Delsarte–Yudin bounds for 44 particles on a circle with the flat-topped repulsion exp(−(r/0.8)³)

N = 44 classical particles lie on the unit circle in ℝ², and r is the chord between two. The energy E sums exp(−(r/0.8)³) over all 946 pairs, and E₀ is its minimum. Particles may coincide.

Bounds are rounded outwards (lower ones down, upper ones up). Gaps and the slack on the trial come from the printed bounds.

Write exp(−(r/0.8)³) as f(t), with t = x·y = 1 − r²/2. For a pair at the angle θ put P_k(t) = cos kθ. By the addition theorem, each structure factor S_k = 1 + (1/22) Σ_pairs P_k(t) is a sum of squares. For h = Σ c_k P_k,
E = 968 c₀ − 22 h(1) + Σ_pairs (f − h) + 22 Σ_(k≥1) c_k S_k,
so E₀ ≥ 968 c₀ − 22 h(1) if h ≤ f and c₁, c₂, … ≥ 0. Numerically f = 0.235 + 0.411 P₁ + 0.270 P₂ + 0.121 P₃ + 0.0222 P₄ − 0.0176 P₅ − 0.0207 P₆ − 0.0121 P₇ + … The negative P₅ term rules out h = f.

Linear programs find h, and interval arithmetic proves h ≤ f. The dual optimum (uncertified) gives a particle w partners at each contact point t, and its first negative S_k shows the least degree worth trying next.
degree | t (w) with w ≥ 0.01 | f(t) | lower bound | next S_k ≤ −0.002 (k ≤ 44) | seconds
1 | −0.023 (43) | 0.003 | 3 | S₂ = −42 | 0.05
2 | −1 (14.5), 0.476 (28.5) | 2×10⁻⁷, 0.123 | 77 | S₃ = −42 | 0.04
3 | −0.733 (20.8), 0.572 (18.4), 1 (3.8) | 3×10⁻⁶, 0.213, 1 | 169.2 | S₄ = −30 | 0.07
4 | −1 (6.7), −0.561 (14.2), 0.446 (15.3), 1 (6.8) | 2×10⁻⁷, 2×10⁻⁵, 0.102, 1 | 184.513 | S₇ = −9.5 | 0.07
7 | −0.979 (7.7), −0.528 (13.5), 0.456 (15.1), 1 (6.8) | 2×10⁻⁷, 3×10⁻⁵, 0.109, 1 | 184.725 | S₈ = −8.3 | 0.08
9 | −0.994 (7.3), −0.537 (13), −0.27 (1.6), 0.485 (14.7), 1 (6.5) | 2×10⁻⁷, 3×10⁻⁵, 0.0004, 0.13, 1 | 185.069 | S₁₀ = −3.5 | 0.06
12 | −1 (7.3), −0.5 (14.7), 0.5 (14.7), 1 (6.3) | 2×10⁻⁷, 4×10⁻⁵, 0.142, 1 | 185.109 | – | 0.1

The best of 300 descents puts the particles on 6 sites, to within r = 0.02: 2 sites holding 8 and 4 sites holding 7. Pairs of sites lie at t = −0.999 (×2), −0.997 (×1), −0.551 (×2), −0.490 (×2), −0.457 (×2), 0.459 (×1), 0.489 (×2), 0.521 (×3). Its S_k start 0.020, 0.010, 0.00027, 0.075, 0.70, 43, 0.34. Its verified energy gives 185.109 ≤ E₀ ≤ 185.507. Random positions average 222.40, so the correlation energy (the amount that the upper bound saves) is 36.89. Relative to the correlation energy, the gap is 495% at degree 1, 294% at 2, 44% at 3, 2.7% at 4, 2.1% at 7, 1.2% at 9 and 1.1% at 12.

A short certificate is exactly
h = 0.21387 + 0.376 P₁ + 0.2496 P₂ + 0.1176 P₃ + 0.0319 P₄ + 0.0046 P₇ + 0.0046 P₈ + 0.0018 P₉,
with h ≤ f proved on 28 subintervals. It has h(1) = 0.99997 against f(1) = 1, so E₀ ≥ 185.026. Its slack on the trial is 0.481. From unrounded values, the S_k supply 65.0% of that, including S₁ (35.1%), S₂ (11.7%), S₄ (11.0%) and S₇ (7.1%). The table shares out the rest, assigning the trial's pairs to the nearest local minimum of f − h.
t | P₁, P₂, P₃, P₄, P₇, P₈, P₉ | f | h | pairs | share of slack
−0.996 | −0.996, 0.984, −0.964, 0.937, −0.81, 0.755, −0.693 | 2×10⁻⁷ | −0.00002 | 161 | 0.9%
−0.539 | −0.539, −0.419, 0.991, −0.649, −0.747, −0.158, 0.917 | 0.00003 | −0.00008 | 322 | 8.4%
−0.266 | −0.266, −0.858, 0.723, 0.474, 0.951, −0.551, −0.658 | 0.00038 | 0.00034 | 0 | 0%
0.486 | 0.486, −0.528, −0.999, −0.443, 0.399, −0.607, −0.99 | 0.13059 | 0.13058 | 323 | 24.8%
1 | 1, 1, 1, 1, 1, 1, 1 | 1.00000 | 0.99997 | 140 | 0.9%

The same h gives E₀ ≥ 0.106935N² − 0.499985N for every N.
N | lower | trial's sites × occupancy | upper
42 | 167.633 | 1×8 + 4×7 + 1×6 | 168.311
43 | 176.223 | 1×8 + 5×7 | 176.575
44 | 185.026 | 2×8 + 4×7 | 185.507
45 | 194.044 | 3×8 + 3×7 | 194.557
46 | 203.275 | 4×8 + 2×7 | 203.738

Must particles come close? If all pairs have r ≥ r₀, h ≤ f is only needed there, and degree 44 gives E ≥ 185.253 for r₀ = 0.02 and E ≥ 186.94 for r₀ = 0.05. The last exceeds the upper bound, so every ground state has a pair with r < 0.05.